Conserved strings in an Ising–XXZ model on a graph of six sites and seven bonds

Each site has a spin ½ with Pauli matrices X, Y, Z, and a string is a product of these. Find the lowest eigenvalue E₀, and the next, of
  (a) H = −4Z₁Z₂ − 4Z₂Z₃ − Z₃Z₄ − Z₃Z₅ − 2Z₄Z₅ − Z₄Z₆ − Z₅Z₆ + X₁X₂ + Y₁Y₂ + 3X₄X₆ + 3Y₄Y₆
  (b) H = −Z₁Z₂ − Z₂Z₃ − Z₃Z₄ − Z₃Z₅ − Z₄Z₅ − Z₄Z₆ − Z₅Z₆ + X₁X₂ + Y₁Y₂ + X₄X₅ + Y₄Y₅
  (c) H = 2Z₁Z₂ + 2Z₂Z₃ + 2Z₃Z₄ + 2Z₃Z₅ + 2Z₄Z₅ + 2Z₄Z₆ + 2Z₅Z₆ + 3X₄X₆ + 3Y₄Y₆ + 3X₁X₂ + 3Y₁Y₂

Lower bounds are rounded down. Percentages come from the rounded numbers as printed.

(a) A sum Σ aP of mutually anticommuting strings squares to Σ a², so it is at least −√(Σ a²). Splitting the terms into such groups,
  Y₁Y₂ − 4Z₂Z₃ ≥ −√(1 + 16) = −√17
  −2Z₄Z₅ + 3X₄X₆ ≥ −√(4 + 9) = −√13
  −Z₅Z₆ + 3Y₄Y₆ ≥ −√(1 + 9) = −√10
  X₁X₂ − 4Z₁Z₂ − Z₃Z₄ − Z₃Z₅ − Z₄Z₆ ≥ −8 (term by term)
and E₀ ≥ −8 − √10 − √13 − √17 ≥ −18.8910.

The independent strings q₁ = Z₁Z₂, q₂ = Z₃Z₅ and q₃ = Z₄Z₆ commute with each other and with every term, so each can be set to ±1. Since Z₄Z₅ = q₂·Z₃Z₄, Z₅Z₆ = q₂q₃·Z₃Z₄, Y₁Y₂ = −q₁·X₁X₂, Y₄Y₆ = −q₃·X₄X₆, Z₁Z₂ = q₁, Z₃Z₅ = q₂, Z₄Z₆ = q₃,
  H = −4q₁ − q₂ − q₃ − 4Z₂Z₃ + (1 − q₁)X₁X₂ + (−1 − 2q₂ − q₂q₃)Z₃Z₄ + (3 − 3q₃)X₄X₆.
Here Z₂Z₃ and X₁X₂ anticommute, and Z₃Z₄ and X₄X₆ anticommute, while the two groups commute. In a sector both groups and their product are traceless, so each gives a square root with either sign.

Each row is a sector. Its lowest level is the constant, if any, minus the length of each vector of coefficients.
q₁ q₂ q₃ | constant | coefficients of Z₂Z₃, X₁X₂ | coefficients of Z₃Z₄, X₄X₆ | lowest level
+ + + | −6 | (−4, 0) | (−4, 0) | −14
+ + − | −4 | (−4, 0) | (−2, 6) | −8 − 2√10 ≈ −14.325
+ − + | −4 | (−4, 0) | (2, 0) | −10
+ − − | −2 | (−4, 0) | (0, 6) | −12
− + + | 2 | (−4, 2) | (−4, 0) | −2 − 2√5 ≈ −6.472
− + − | 4 | (−4, 2) | (−2, 6) | 4 − 2√5 − 2√10 ≈ −6.797
− − + | 4 | (−4, 2) | (2, 0) | 2 − 2√5 ≈ −2.472
− − − | 6 | (−4, 2) | (0, 6) | −2√5 ≈ −4.472

Each choice of the q's and of the roots' signs holds two states. So E₀ = −8 − 2√10 ≈ −14.3246, with two states. The next level is −14, and the gap is −6 + 2√10 ≈ 0.3246. The first bound was 32% too low.

(b) Grouping the terms,
  Y₁Y₂ − Z₂Z₃ ≥ −√(1 + 1) = −√2
  X₄X₅ − Z₃Z₅ ≥ −√(1 + 1) = −√2
  Y₄Y₅ − Z₄Z₆ ≥ −√(1 + 1) = −√2
  X₁X₂ − Z₁Z₂ − Z₃Z₄ − Z₄Z₅ − Z₅Z₆ ≥ −5 (term by term)
and E₀ ≥ −5 − 3√2 ≥ −9.2427.

The independent strings q₁ = Z₁Z₂, q₂ = Z₄Z₅ and q₃ = Z₃Z₆ commute with each other and with every term, so each can be set to ±1. Since Z₃Z₅ = q₂·Z₃Z₄, Z₄Z₆ = q₃·Z₃Z₄, Z₅Z₆ = q₂q₃·Z₃Z₄, Y₁Y₂ = −q₁·X₁X₂, Y₄Y₅ = −q₂·X₄X₅, Z₁Z₂ = q₁, Z₄Z₅ = q₂,
  H = −q₁ − q₂ − Z₂Z₃ + (1 − q₁)X₁X₂ + (−1 − q₂ − q₃ − q₂q₃)Z₃Z₄ + (1 − q₂)X₄X₅.
Here Z₂Z₃ and X₁X₂ anticommute, and Z₃Z₄ and X₄X₅ anticommute, while the two groups commute. In a sector both groups and their product are traceless, so each gives a square root with either sign.

q₁ q₂ q₃ | constant | coefficients of Z₂Z₃, X₁X₂ | coefficients of Z₃Z₄, X₄X₅ | lowest level
+ + + | −2 | (−1, 0) | (−4, 0) | −7
+ + − | −2 | (−1, 0) | (0, 0) | −3
+ − + | 0 | (−1, 0) | (0, 2) | −3
+ − − | 0 | (−1, 0) | (0, 2) | −3
− + + | 0 | (−1, 2) | (−4, 0) | −4 − √5 ≈ −6.236
− + − | 0 | (−1, 2) | (0, 0) | −√5 ≈ −2.236
− − + | 2 | (−1, 2) | (0, 2) | −√5 ≈ −2.236
− − − | 2 | (−1, 2) | (0, 2) | −√5 ≈ −2.236

Each choice of the q's and of the roots' signs holds two states. So E₀ = −7, with two states. The next level is −4 − √5, and the gap is 3 − √5 ≈ 0.7639. The first bound was 32% too low.

(c) Grouping the terms,
  3Y₁Y₂ + 2Z₂Z₃ ≥ −√(9 + 4) = −√13
  2Z₄Z₅ + 3X₄X₆ ≥ −√(4 + 9) = −√13
  2Z₅Z₆ + 3Y₄Y₆ ≥ −√(4 + 9) = −√13
  3X₁X₂ + 2Z₁Z₂ + 2Z₃Z₄ + 2Z₃Z₅ + 2Z₄Z₆ ≥ −11 (term by term)
and E₀ ≥ −11 − 3√13 ≥ −21.8167.

The independent strings q₁ = Z₁Z₂, q₂ = Z₃Z₅ and q₃ = Z₄Z₆ commute with each other and with every term, so each can be set to ±1. Since Z₄Z₅ = q₂·Z₃Z₄, Z₅Z₆ = q₂q₃·Z₃Z₄, Y₄Y₆ = −q₃·X₄X₆, Y₁Y₂ = −q₁·X₁X₂, Z₁Z₂ = q₁, Z₃Z₅ = q₂, Z₄Z₆ = q₃,
  H = 2q₁ + 2q₂ + 2q₃ + 2Z₂Z₃ + (3 − 3q₁)X₁X₂ + (2 + 2q₂ + 2q₂q₃)Z₃Z₄ + (3 − 3q₃)X₄X₆.
Here Z₂Z₃ and X₁X₂ anticommute, and Z₃Z₄ and X₄X₆ anticommute, while the two groups commute. In a sector both groups and their product are traceless, so each gives a square root with either sign.

q₁ q₂ q₃ | constant | coefficients of Z₂Z₃, X₁X₂ | coefficients of Z₃Z₄, X₄X₆ | lowest level
+ + + | 6 | (2, 0) | (6, 0) | −2
+ + − | 2 | (2, 0) | (2, 6) | −2√10 ≈ −6.325
+ − + | 2 | (2, 0) | (−2, 0) | −2
+ − − | −2 | (2, 0) | (2, 6) | −4 − 2√10 ≈ −10.325
− + + | 2 | (2, 6) | (6, 0) | −4 − 2√10 ≈ −10.325
− + − | −2 | (2, 6) | (2, 6) | −2 − 4√10 ≈ −14.649
− − + | −2 | (2, 6) | (−2, 0) | −4 − 2√10 ≈ −10.325
− − − | −6 | (2, 6) | (2, 6) | −6 − 4√10 ≈ −18.649

Each choice of the q's and of the roots' signs holds two states. So E₀ = −6 − 4√10 ≈ −18.6491, with two states. The next level is −2 − 4√10, and the gap is 4. The first bound was 17% too low.